Weighted clusters for the spin-1 bilinear-biquadratic model on a bond-depleted triangular lattice, J = (−0.2, −0.2, −1), b = 1.5

Spins 1 sit on an infinite triangular lattice with 1/9 of its bonds removed. Its 2D cell has nine sites (A1, A2, B, C1 to C6), and C3(0,1) is C3 shifted by (0,1) cells. Each cell's 24 bonds form three symmetry classes:
class 1, J₁ = −0.2: A1–C1, A1–C2, A1–C3(0,1), A1–C4(0,1), A1–C5(1,0), A1–C6(1,0), A2–C1(0,−1), A2–C2(−1,0), A2–C3(−1,0), A2–C4, A2–C5, A2–C6(0,−1) (making a connected net)
class 2, J₂ = −0.2: C1–C2, C1–C6, C2–C3, C3–C4, C4–C5, C5–C6 (making hexagons)
class 3, J₃ = −1: B–C1, B–C2, B–C3, B–C4, B–C5, B–C6 (making six-arm stars)
H = Σ J [Sᵢ·Sⱼ + b (Sᵢ·Sⱼ)²] counts each bond once, with b = 1.5 and ħ = 1. Bound the ground-state energy per site, e.

Bounds are rounded outwards (lower ones down, upper ones up), and a tiny safety margin can shift even round values. Gaps and percentages come from the printed numbers.

Let c₁, c₂, c₃ be the means of ⟨S·S⟩ over each class and q₁, q₂, q₃ those of ⟨(S·S)²⟩ over each class. Then e = −(4/15)c₁ − (2/15)c₂ − (2/3)c₃ − 0.4 q₁ − 0.2 q₂ − q₃. One bond has S·S = −2, −1, 1 at total spin 0, 1, 2, with levels −0.8, −0.1, −0.5 in classes 1 and 2; −4, −0.5, −2.5 in class 3. Term by term, e ≥ −2 × 0.8 − (2/3) × 4 > −4.2667.

Any state bounds e from above. These repeat a unit along the given cell vectors, perhaps with commuting or disjoint gates on top, so that interval arithmetic can evaluate them on the infinite lattice.
optimized unit | repeated by | e ≤
nine unentangled spins | (1,0) (0,1) | −3.2 + 10⁻⁶
one 10-site and one 8-site cluster | (1,0) (1,−2) | −3.2761
one 9-site cluster joined by two 3-site gates | (1,0) (0,1) | −3.2814

For Anderson's cluster bound, spread one cell's total couplings, −2.4 for c₁, −1.2 for c₂, −6 for c₃, −3.6 for q₁, −1.8 for q₂ and −9 for q₃, over the matching terms in a cluster, to make an operator W. Averaged over its symmetry copies, ⟨W⟩ = 9e in the ground state, so e ≥ λ/9 for its lowest eigenvalue λ. The weights can be tuned, and other terms added with weights that cancel over equivalent places, since neither changes that average. These are five of 32 clusters tried with tuned weights, each the best trade-off of bound and simplicity in its size range, except IV, picked as a weaker contrast:
I, a class-1 bond with three of its eight neighbours: A1, C1, C2, B, C6
II, a triangle with three of its seven neighbours: B, C1, C6, A2(0,1), C2, C5
III, B with five of its six neighbours and two further sites: B, C1, C2, C6, C3, C5, A1, A2(0,1)
IV, a triangle with three of its seven neighbours and two further sites: B, C1, C6, A2(0,1), C2, C5, A2, A2(1,0)
V, a triangle with its seven neighbours: B, C1, C6, A2(0,1), C2, C5, C3, C4, A1, A1(−1,0)

The table has certified lower bounds on e, with the number of free weights in brackets. The gap is from a row's best bound to the best trial state's energy, relative to 1.1481, that state's depth below the infinite-temperature energy −32/15.
cluster | sites | bonds by class | equal weights | tuned weights | added pair terms | added four-site terms | gap | seconds
I | 5 | 2+2+3 | −3.4505 | −3.4431 (8) | none free | −3.4431 (10) | 14% | 0.2
II | 6 | 2+3+4 | −3.4442 | −3.4288 (4) | none free | −3.4288 (5) | 13% | 0.3
III | 8 | 4+4+5 | −3.3809 | −3.3672 (8) | −3.3658 (14) | −3.3656 (39) | 7.3% | 19
IV | 8 | 4+3+4 | −3.3978 | −3.3898 (6) | −3.3825 (14) | −3.3824 (35) | 8.8% | 4
V | 10 | 6+6+6 | −3.3475 | −3.3363 (14) | −3.3355 (30) | not run | 4.7% | 43
On V, tuned weights close 17% of the gap from −3.3475 and added pair terms 1.2%.

Number the sites of III from 1 to 8. Each row's terms share its weight evenly.
for | terms | equal weight | mean in a ground state of that W | tuned weight
c₁ | 2–7, 2–8 | −1.2 | −0.447 | −2.09
c₁ | 3–7, 4–8 | −1.2 | −0.592 | −0.31
c₂ | 2–3, 2–4 | −0.6 | −0.217 | −1.1
c₂ | 3–5, 4–6 | −0.6 | −0.368 | −0.1
c₃ | 1–2 | −1.2 | −0.291 | −7.57
c₃ | 1–3, 1–4 | −2.4 | −0.321 | 0.91
c₃ | 1–5, 1–6 | −2.4 | −0.425 | 0.66
q₁ | 2–7, 2–8 | −1.8 | 2.430 | −3.27
q₁ | 3–7, 4–8 | −1.8 | 2.582 | −0.33
q₂ | 2–3, 2–4 | −0.9 | 2.204 | −1.65
q₂ | 3–5, 4–6 | −0.9 | 2.355 | −0.15
q₃ | 1–2 | −1.8 | 2.260 | −8.38
q₃ | 1–3, 1–4 | −3.6 | 2.294 | −0.08
q₃ | 1–5, 1–6 | −3.6 | 2.420 | −0.54
Equal weights let q₃ be 2.260 on 1–2 but 2.420 on the equivalent 1–5. Tuning gives these two terms the weights −8.4 and −0.27, and both means become 2.342 in a mixture of the tuned W's lowest states. For total Sᶻ = 0, 1, 2, 3, 4, W's lowest levels are −30.3046, −30.3018, −30.3018, −29.9142, −29.9142, and no other sector goes below the least of them. With these rounded weights, interval Cholesky factorization proves W ≥ −30.3046, so e ≥ −3.3672.

That optimum still tells apart operators that the lattice makes equivalent. Added terms equalize the set below, the best of up to four tried, using two of the six further free weights.
added terms | mean beforehand | weight
(S·S)² on 2–5, 2–6 | 2.188 | −0.05
(S·S)² on 3–4 | 2.203 | −0.13
(S·S)² on 5–6 | 2.328 | 0.18
The 14 earlier weights are now −2.17, −0.23, −1.19, −0.01, −6.51, 2.87, −2.36, −3.32, −0.28, −1.79, −0.01, −7.38, 1.72, −3.34. With this rounding, W ≥ −30.2942, so e ≥ −3.3661, a gain of 0.0011. The table's −3.3658 comes from a separate certificate, with all 14 free weights tuned to seven decimals.

The best lower bound is the table's entry for V with added pair terms, whose certificate isn't printed. So −3.3355 ≤ e ≤ −3.2814, which is 0.0814 to 0.1355 below the unentangled state's −3.2. Diagonalizing 9 sites with periods (1,0) (0,1) gives an uncertified −3.3329.
uncertified mean | optimum of cluster V | best trial state | difference × coefficient in e
c₁ | −0.2877 | −0.0887 | −0.0531
c₂ | −0.2546 | −0.2286 | −0.0035
c₃ | −0.2908 | −0.2777 | −0.0087
q₁ | 2.2789 | 2.0334 | 0.0982
q₂ | 2.2494 | 2.2241 | 0.0051
q₃ | 2.2785 | 2.2625 | 0.0160
The last column adds up to 0.0540, which differs from cluster V's gap of 0.0541 owing to rounding.

Retuning cluster III, without added terms, at other values of b gives these bounds, beside some of its uncertified means:
b | e ≥ | q₁ | q₂ | q₃
0 | −1.0667 | 1.00 | 1.00 | 1.00
0.5 | −1.6001 | 1.00 | 1.00 | 1.00
1 | −2.1334 | 1.79 | 1.79 | 1.79
2 | −4.6171 | 2.38 | 2.27 | 2.36
2.5 | −5.8743 | 2.41 | 2.25 | 2.37
3.5 | −8.3996 | 2.45 | 2.21 | 2.37
Used as a trial state at another b, the original ground state has energy e + (−(4/15)q₁ − (2/15)q₂ − (2/3)q₃)(b − 1.5), which can't be below that row's bound. Since e ≤ −3.2814, b = 3.5 gives (4/15)q₁ + (2/15)q₂ + (2/3)q₃ ≤ (−8.3996 + 3.2814)/(−2) ≤ 2.560 and b = 1 gives (4/15)q₁ + (2/15)q₂ + (2/3)q₃ ≥ (−2.1334 + 3.2814)/0.5 ≥ 2.296.